Bounds from concavity in the two-orbital Kanamori model on the square bilayer at n = 11/6

Spin-½ electrons move on an infinite two-dimensional lattice with sites A and B in each cell. Each site i also has a second orbital, labelled i′. Each cell's bonds, with the far end's cell offset in brackets, are of two types:
  α: A–A(1,0), B–B(1,0), A–A(0,1), B–B(0,1), with t = 1, t′ = 1
  β (between the layers): A–B, with t = 2, t′ = 2
Each site has five bonds.

  H = Σ_bonds [−t T_ij − t′ T_i′j′] + Σ_sites [U d_i + U₂ d_i′ + U′ n_i n_i′ − J_H(2 S_i·S_i′ + (1/2) n_i n_i′ − P_ii′)],

with T_ij = Σ_σ (c†_iσ c_jσ + h.c.), n_i = n_i↑ + n_i↓, d_i = n_i↑ n_i↓, S_i the spin at i and P_ij = c†_i↑ c†_i↓ c_j↓ c_j↑ + h.c. Here U = 2, U₂ = 2, U′ = 1 and J_H = 0.5. There are n = 11/6 electrons per site, or 11/3 per cell, and e is the ground-state energy per site. What do energy bounds at other values of U₂ prove about w = ⟨∂H/∂U₂⟩ per site, in any ground state at U₂ = 2?

Bounds on e and w are rounded outwards (lower ones down, upper ones up). Gaps come from the printed numbers.

Here w = ⟨d_i′⟩, averaged over equivalent terms. The ground state at U₂ = 2 is a trial state at any other U₂, so e(U₂) ≤ e(2) + (U₂ − 2)w. A lower bound at a larger U₂ therefore limits w from below, and one at a smaller U₂ from above.

Lower bounds come from Anderson's argument. In a symmetry-averaged state equivalent terms have equal means, so one cell of H − μ Σ (n_i + n_i′) has the same mean as any cluster operator h with the same total coefficient for each type of term. That mean is at least the lowest level of h over all particle numbers, or the sum of these if several clusters share h. All sites are equivalent. The coefficients are optimized on the sites A00 B00 (I) and A00 A01 (II), and then on A00 B00 A01 A10, there with T_ij and S_i·S_j allowed on further pairs, in 28 s a point. Sites are named by position, so B10 is site B of cell (1,0). Upper bounds are from mean-field states or strips in matrix-product states of bond dimension up to 64. The gap between the two is given relative to the energy that the upper bound gains over uncorrelated sites, filled at random so as to minimize just the on-site terms.

At U₂ = 2, with sites numbered from 1 as listed, the coefficients on two sites, at μ = −4.31, round to
  h on I = −2 T_12 − 2 T_1′2′ + 0.33(P_11′ + P_22′)/2 − 0.67(S_1·S_1′ + S_2·S_2′)/2 + 1.33(d_1 + d_2)/2 + 1.33(d_1′ + d_2′)/2 + 0.5(n_1 n_1′ + n_2 n_2′)/2 + 2.87(n_1 + n_2)/2 + 2.87(n_1′ + n_2′)/2.
  h on II = −4 T_12 − 4 T_1′2′ + 0.67(P_11′ + P_22′)/2 − 1.33(S_1·S_1′ + S_2·S_2′)/2 + 2.67(d_1 + d_2)/2 + 2.67(d_1′ + d_2′)/2 + (n_1 n_1′ + n_2 n_2′)/2 + 5.75(n_1 + n_2)/2 + 5.75(n_1′ + n_2′)/2.
With 0, 1, 2, … electrons the lowest levels are about 0.00, −0.57, −1.05, −1.132, −1.133, 2.90, 7.02, 11.54, 16.14 on I; 0.00, −1.13, −2.08, −2.247, −2.242, 5.84, 14.09, 23.13, 32.34 on II. The proved minima give e ≥ [−1.1335 − 2.2468 − 4.31 × 11/3]/2 ≥ −9.592. A separate certificate, not shown, has less rounded coefficients, and its own minima over all particle numbers give −9.591.

At U₂ = 4, the coefficients on two sites, at μ = −3.43, round to
  h on I = −2 T_12 − 2 T_1′2′ + 0.33(P_11′ + P_22′)/2 − 0.67(S_1·S_1′ + S_2·S_2′)/2 + 1.33(d_1 + d_2)/2 + 2.67(d_1′ + d_2′)/2 + 0.5(n_1 n_1′ + n_2 n_2′)/2 + 2.22(n_1 + n_2)/2 + 2.29(n_1′ + n_2′)/2.
  h on II = −4 T_12 − 4 T_1′2′ + 0.67(P_11′ + P_22′)/2 − 1.33(S_1·S_1′ + S_2·S_2′)/2 + 2.67(d_1 + d_2)/2 + 5.33(d_1′ + d_2′)/2 + (n_1 n_1′ + n_2 n_2′)/2 + 4.64(n_1 + n_2)/2 + 4.57(n_1′ + n_2′)/2.
The levels are about 0.00, −0.89, −1.66, −2.072, −2.069, 1.64, 5.67, 10.04, 15.02 on I; 0.00, −1.72, −3.23, −3.947, −3.948, 3.58, 11.73, 20.47, 30.42 on II. The proved minima give e ≥ [−2.0720 − 3.9485 − 3.43 × 11/3]/2 ≥ −9.299. A separate certificate with less rounded coefficients gives −9.298.

The table's other lower bounds, including all those on 4 sites, come from separate certificates that are not shown. Unless stated otherwise, what follows uses the better lower bound in each row.
U₂ | lower bound, 2 sites | lower bound, 4 sites | upper bound | uncorrelated sites | gap
0 | −10.071 | −5.978 | – | – | –
0.5 | −9.947 | −5.847 | – | – | –
1 | −9.825 | −5.729 | −3.419 | 0.417 | 60%
1.5 | −9.707 | −5.624 | – | – | –
2 | −9.591 | −5.531 | −3.197 | 0.417 | 65%
3 | −9.441 | −5.374 | – | – | –
4 | −9.298 | −5.249 | −2.818 | 0.417 | 75%
6 | −9.032 | −5.047 | – | – | –
8 | −8.792 | −4.896 | – | – | –

The chords from U₂ = 2 are:
  to 0: w ≤ (−3.197 + 5.978)/2 ≤ 1.391
  to 0.5: w ≤ (−3.197 + 5.847)/1.5 ≤ 1.767
  to 1: w ≤ (−3.197 + 5.729) ≤ 2.532
  to 1.5: w ≤ (−3.197 + 5.624)/0.5 ≤ 4.854
  to 3: w ≥ (−5.374 + 3.197) ≥ −2.177
  to 4: w ≥ (−5.249 + 3.197)/2 ≥ −1.026
  to 6: w ≥ (−5.047 + 3.197)/4 ≥ −0.463
  to 8: w ≥ (−4.896 + 3.197)/6 ≥ −0.284
So −0.284 ≤ w ≤ 1.391, from U₂ = 8 and 0. The trial state has 0.210 (uncertified). With two sites the range is −0.933 to 3.437. The short chord to 3 is not the best, and over so small a step the gap 2.334 amounts to 2.3 in w. The lower limit adds nothing to the obvious w ≥ 0.

At U₂ = 1 the best chords go to 8 and 0: w ≥ (−4.896 + 3.419)/7 ≥ −0.211 and w ≤ (−3.419 + 5.978) ≤ 2.559, against 0.234 in the trial state.
At U₂ = 4 the best chords go to 8 and 0: w ≥ (−4.896 + 2.818)/4 ≥ −0.520 and w ≤ (−2.818 + 5.978)/4 ≤ 0.790, against 0.172 in the trial state.
These two ranges overlap, so they do not prove that w changes at all. Concavity also fills in the table: e(2.5) is at least the average of −5.531 and −5.374, so at least −5.453, and at most −3.197 + 0.5 × (1.391) ≤ −2.501.